Seven quantum particles joined as a network of 11 bonds: bounds from springs

Seven distinguishable particles of mass 1 move in the three-dimensional continuum at zero total momentum. They are bonded along 12, 13, 23, 25, 26, 34, 36, 37, 45, 47, 57, and H = Σpᵢ²/2mᵢ + Σ_bonds v(r), with ħ = 1. Bound the ground-state energy E for v = −1/r and v = r⁶.

Bounds are rounded outwards (lower ones down, upper ones up), and the constants in their formulas in the safe direction; error margins can move even an exact value by one in its last digit. Percentages come from the printed numbers.

If the kinetic energy is at least Σap², with each p conjugate to its bond, then E is at least the sum of the lowest levels e(a) of ap² + v. The naive split divides each particle's 1/2m equally among its bonds. Any springs kr²/2 on the bonds give a split that wastes nothing: if their ground state has ⟨r²⟩ = (3/2)D on a bond, then a = kD²/2 and p = Σₗ⟨rₗ·r⟩pₗ/⟨r²⟩ (optimized Hall–Post). In the tables D, a and e are rounded down in turn, and sums count each bond of a row. For k = 1 the normal modes' z = ω² solve (z − 2)(z − 4)(z − 5)(z³ − 11z² + 34z − 28) = 0, and are 1.32, 2, 3.36, 4, 5, 6.32, so Σω = ΣD ≈ 11.15.
bonds | naive a | D | a
12, 26 | 1/4 + 1/8 = 3/8 | 1.06703 | 0.56927
13, 36 | 1/4 + 1/10 = 7/20 | 1.04845 | 0.54962
23 | 1/8 + 1/10 = 9/40 | 0.88082 | 0.38792
25 | 1/8 + 1/6 = 7/24 | 1.04151 | 0.54237
34, 37 | 1/10 + 1/6 = 4/15 | 0.97702 | 0.47728
45, 57 | 1/6 + 1/6 = 1/3 | 1.01916 | 0.51934
47 | 1/6 + 1/6 = 1/3 | 0.99999 | 0.49999

For v = −1/r, scaling gives e(a) = −0.25/a. The best springs obey k ∝ 1/D^(3/2), solved by iteration (0.06 s) and rounded.
bond | naive e | e at k = 1 | tuned k | D | a | e
12 (×2) | −0.6667 | −0.4392 | 0.66 | 1.2775 | 0.5385 | −0.4643
13 (×2) | −0.7143 | −0.4549 | 0.69 | 1.2417 | 0.5319 | −0.4701
23 | −1.1112 | −0.6445 | 1 | 0.9687 | 0.4691 | −0.5330
25 | −0.8572 | −0.4610 | 0.73 | 1.1943 | 0.5206 | −0.4803
34 (×2) | −0.9375 | −0.5239 | 0.86 | 1.0697 | 0.4920 | −0.5082
45 (×2) | −0.7500 | −0.4814 | 0.77 | 1.1520 | 0.5109 | −0.4894
47 | −0.7500 | −0.5001 | 0.82 | 1.1060 | 0.5015 | −0.4986
Summing over bonds gives E ≥ −8.8554 (naive), −5.4044 (k = 1) and −5.3759 (tuned k). Parabolas α + 0.106 kr²/2 that touch v lie above it, so envelope theory gives Σα + (3/2)Σω ≤ −7.1557 + 14.6427 × √0.106, and E ≤ −2.3883. A Gaussian with variances sD has ⟨H⟩ ≤ 3.6607/s − 8.1728/√s, so E ≤ −4.5616 at s = 0.802. Write it as exp(−ρ²/4s). Any function of this hyperradius ρ sees at most −0.81349∇² − 33.205/ρ in 18 dimensions, the operator that reproduces those terms, so E ≤ −4.6898.
Thus −5.3759 ≤ E ≤ −4.6898. Relative to the best upper bound, the three splits fall short by 89%, 15% and 15%, and the envelope misses by 49%. Tuning the springs closes 4% of the gap left at k = 1.

For v = r⁶, scaling gives e(a) ≥ 4.33859 a^(3/4). The best springs obey k ∝ D², solved by iteration (0.06 s) and rounded.
bond | naive e | e at k = 1 | tuned k | D | a | e
12 (×2) | 2.079 | 2.8433 | 1 | 1.08278 | 0.58620 | 2.9065
13 (×2) | 1.974 | 2.7694 | 0.98 | 1.06997 | 0.56096 | 2.8122
23 | 1.417 | 2.1325 | 0.75 | 0.93632 | 0.32876 | 1.8836
25 | 1.721 | 2.7420 | 0.98 | 1.06831 | 0.55923 | 2.8057
34 (×2) | 1.609 | 2.4913 | 0.9 | 1.02491 | 0.47269 | 2.4733
45 (×2) | 1.903 | 2.6542 | 0.94 | 1.05401 | 0.52214 | 2.6649
47 | 1.903 | 2.5797 | 0.92 | 1.04257 | 0.49999 | 2.5797
Summing over bonds gives E ≥ 20.171 (naive), 28.9706 (k = 1) and 28.9828 (tuned k). Parabolas α + 3.98 kr²/2 that touch v lie below it, so envelope theory gives Σα + (3/2)Σω ≥ −10.776 + 16.196 × √3.98, and E ≥ 21.534. A Gaussian with variances sD has ⟨H⟩ ≤ 4.0491/s + 1329.1 s³, so E ≤ 30.244 at s = 0.179. Functions of its hyperradius see at most −0.89980∇² + 0.16782 ρ⁶ in 18 dimensions, so E ≤ 29.878.
Thus 28.9828 ≤ E ≤ 29.878. Relative to the best upper bound, the three splits fall short by 32%, 3.0% and 3.0%, and the envelope misses by 28%. Tuning the springs closes 1% of the gap left at k = 1.